Confining the equilibrium size of ¹A₁ in two electrons on charges 1, 1/2 and 1/2 (equilateral triangle)

Two electrons move in the continuum around fixed point charges: X(1), X(2) and X(3) form an equilateral triangle of side R. In atomic units Ĥ = h₁ + h₂ + 1/r₁₂ + C/R, with h = −∇²/2 − 1/r_X(1) − (1/2)/r_X(2) − (1/2)/r_X(3). Here C/R is the centres' exact repulsion, so C is (1/4)/1 + 2·(1/2)/1 = 1.25. The point group is C2v, with X(1) at (0, 0, 0.43)R, X(2) at (0, 0.50, −0.43)R and X(3) at (0, −0.50, −0.43)R. E(R) is the lowest level in ¹A₁ (totally symmetric). Where is its minimum, with the shape held fixed?

Bounds are rounded outwards (lower ones down, upper ones up), and each chord's constant term comes from its rounded slope. Gaps and percentages come from the printed numbers, and the gaps are rounded up.

At each size, h is replaced by certified lower bounds on its levels, and 1/r₁₂ by the smaller (Q r₁₂ Q)⁻¹ on a set Q of orbital pairs. That is Bazley's lower bound on E, and it also gives a ρ below the next level. A normalized ψ of K correlated Gaussians gives the upper bound λ, with residual r = (Ĥ − λ)ψ. For a shift c that makes Ĥ + c positive, (Ĥ − E)(Ĥ − ρ)/(Ĥ + c) ≥ 0. This weighted form of Temple's inequality puts E within the gap μ(ρ + c)/(ρ − λ) of λ, for a certified μ ≥ ⟨r|(Ĥ + c)⁻¹|r⟩, rounded up far enough to cover the rounding of λ. An uncertified scan with a small basis locates the well and guides the choice of sizes. At R = 1.69, where ρ = −0.536 and c = 3.041:

K | λ | weighted gap
8 | −0.8835 | 0.00825·2.505/0.3475 ≤ 0.0595
16 | −0.8868 | 0.00180·2.505/0.3508 ≤ 0.0129
32 | −0.88745 | 0.000298·2.505/0.35145 ≤ 0.00213
64 | −0.887563 | 2.68×10⁻⁵·2.505/0.351563 ≤ 0.000191
128 | −0.8875726 | 2.96×10⁻⁶·2.505/0.3515726 ≤ 0.0000211
256 | −0.88757366 | 2.97×10⁻⁷·2.505/0.35157366 ≤ 0.00000212

The well's lowest upper bound is U = −0.88757366, at R = 1.69. Other sizes, each with its own c, can do with fewer Gaussians where they lie well above that:

R | Bazley | ρ | K | λ | weighted gap | best lower bound L | seconds
0.6 | −0.3044 | 0.284 | 8 | −0.2708 | 0.0106·4.601/0.5548 ≤ 0.0880 | −0.3044 | 5.5
1.2 | −0.8609 | −0.418 | 32 | −0.84168 | 0.000266·2.861/0.42368 ≤ 0.00180 | −0.84348 | 6.1
1.53 | −0.9037 | −0.508 | 64 | −0.884210 | 2.67×10⁻⁵·2.596/0.376210 ≤ 0.000185 | −0.884395 | 9.5
1.64 | −0.9055 | −0.526 | 128 | −0.8872718 | 2.73×10⁻⁶·2.532/0.3612718 ≤ 0.0000192 | −0.8872910 | 18
1.675 | −0.9053 | −0.534 | 256 | −0.88754494 | 3.72×10⁻⁷·2.52/0.35354494 ≤ 0.00000266 | −0.88754760 | 54
1.685 | −0.9053 | −0.536 | 256 | −0.88756968 | 3.64×10⁻⁷·2.523/0.35156968 ≤ 0.00000262 | −0.88757230 | 55
1.69 | −0.9052 | −0.536 | 256 | −0.88757366 | 2.97×10⁻⁷·2.505/0.35157366 ≤ 0.00000212 | −0.88757578 | 64
1.697 | −0.9051 | −0.537 | 256 | −0.88756997 | 3.15×10⁻⁷·2.507/0.35056997 ≤ 0.00000226 | −0.88757223 | 64
1.707 | −0.9050 | −0.538 | 256 | −0.88754644 | 3.34×10⁻⁷·2.51/0.34954644 ≤ 0.00000240 | −0.88754884 | 63
1.74 | −0.9044 | −0.542 | 128 | −0.8873226 | 2.95×10⁻⁶·2.5/0.3453226 ≤ 0.0000214 | −0.8873440 | 19
1.85 | −0.9023 | −0.553 | 64 | −0.885180 | 3.03×10⁻⁵·2.452/0.332180 ≤ 0.000224 | −0.885404 | 8.6
2.25 | −0.8814 | −0.576 | 64 | −0.866543 | 3.27×10⁻⁵·2.369/0.290543 ≤ 0.000267 | −0.866810 | 8.5
3.7 | −0.7887 | −0.612 | 8 | −0.775 | 0.00980·2.001/0.163 ≤ 0.121 | −0.7887 | 4.9
8 | −0.6733 | −0.628 | 8 | −0.6679 | 0.00456·2.356/0.0399 ≤ 0.2693 | −0.6733 | 5.2

Scaling lengths by R turns R²Ĥ into a kinetic energy plus R times a fixed potential, so R²E is concave and lies above its chords. Between sizes a and b, R²(E − U) is therefore at least its own chord less |U|(R − a)(b − R). Give each size with L > U the reach w = R√((L − U)/|U|), rounded down. By Cauchy–Schwarz, E stays above U between two sizes whose reaches add up to more than the step between them:

R | L − U | w | w + next w, against the step
0.6 | 0.58317366 | 0.486 | 0.753 > 0.6
1.2 | 0.04409366 | 0.267 | 0.3585 > 0.33
1.53 | 0.00317866 | 0.0915 | 0.1207 > 0.11
1.64 | 0.00028266 | 0.0292 | 0.03827 > 0.035
1.675 | 0.00002606 | 0.00907 | 0.01115 > 0.01
1.685 | 0.00000136 | 0.00208 | —
1.69 | −0.00000212 | no reach | —
1.697 | 0.00000143 | 0.00215 | 0.01117 > 0.01
1.707 | 0.00002482 | 0.00902 | 0.03692 > 0.033
1.74 | 0.00022966 | 0.0279 | 0.1193 > 0.11
1.85 | 0.00216966 | 0.0914 | 0.4354 > 0.4
2.25 | 0.02076366 | 0.344 | 1.574 > 1.45
3.7 | 0.09887366 | 1.23 | 5.16 > 4.3
8 | 0.21427366 | 3.93 | —

For small R, uniting the centres and dropping the electrons' repulsion (1s², charge 2) gives E ≥ −4 + 1.25/R, which is at least −0.88 up to R = 0.4. Its reach there is 0.0369, and 0.5229 > 0.2 joins it to R = 0.6. Over R ≤ 8, then, E is lowest between R = 1.685 and 1.697 (±0.35%), which proves a local minimum. The chords there, rounded down to R²E ≥ 2.53084478 − 2.99754436R and 2.54303701 − 3.00475870R, keep E above −0.8875764 and −0.8875781, so that minimum is in [−0.8875781, −0.88757366]. Reaching R = 8 from there costs at least 0.21427366. The minimum is between 0.26257366 and 0.2625781 below separated centres with one 1s electron on a charge 1 and one 1s electron on a charge 1/2 (−1/2 − 1/8 = −0.625), a depth known to ±0.00085%. Other ways of breaking up, or of changing shape, may lie lower. Bazley's bounds alone first exceed U at R = 1.2 and 2.25, going outwards.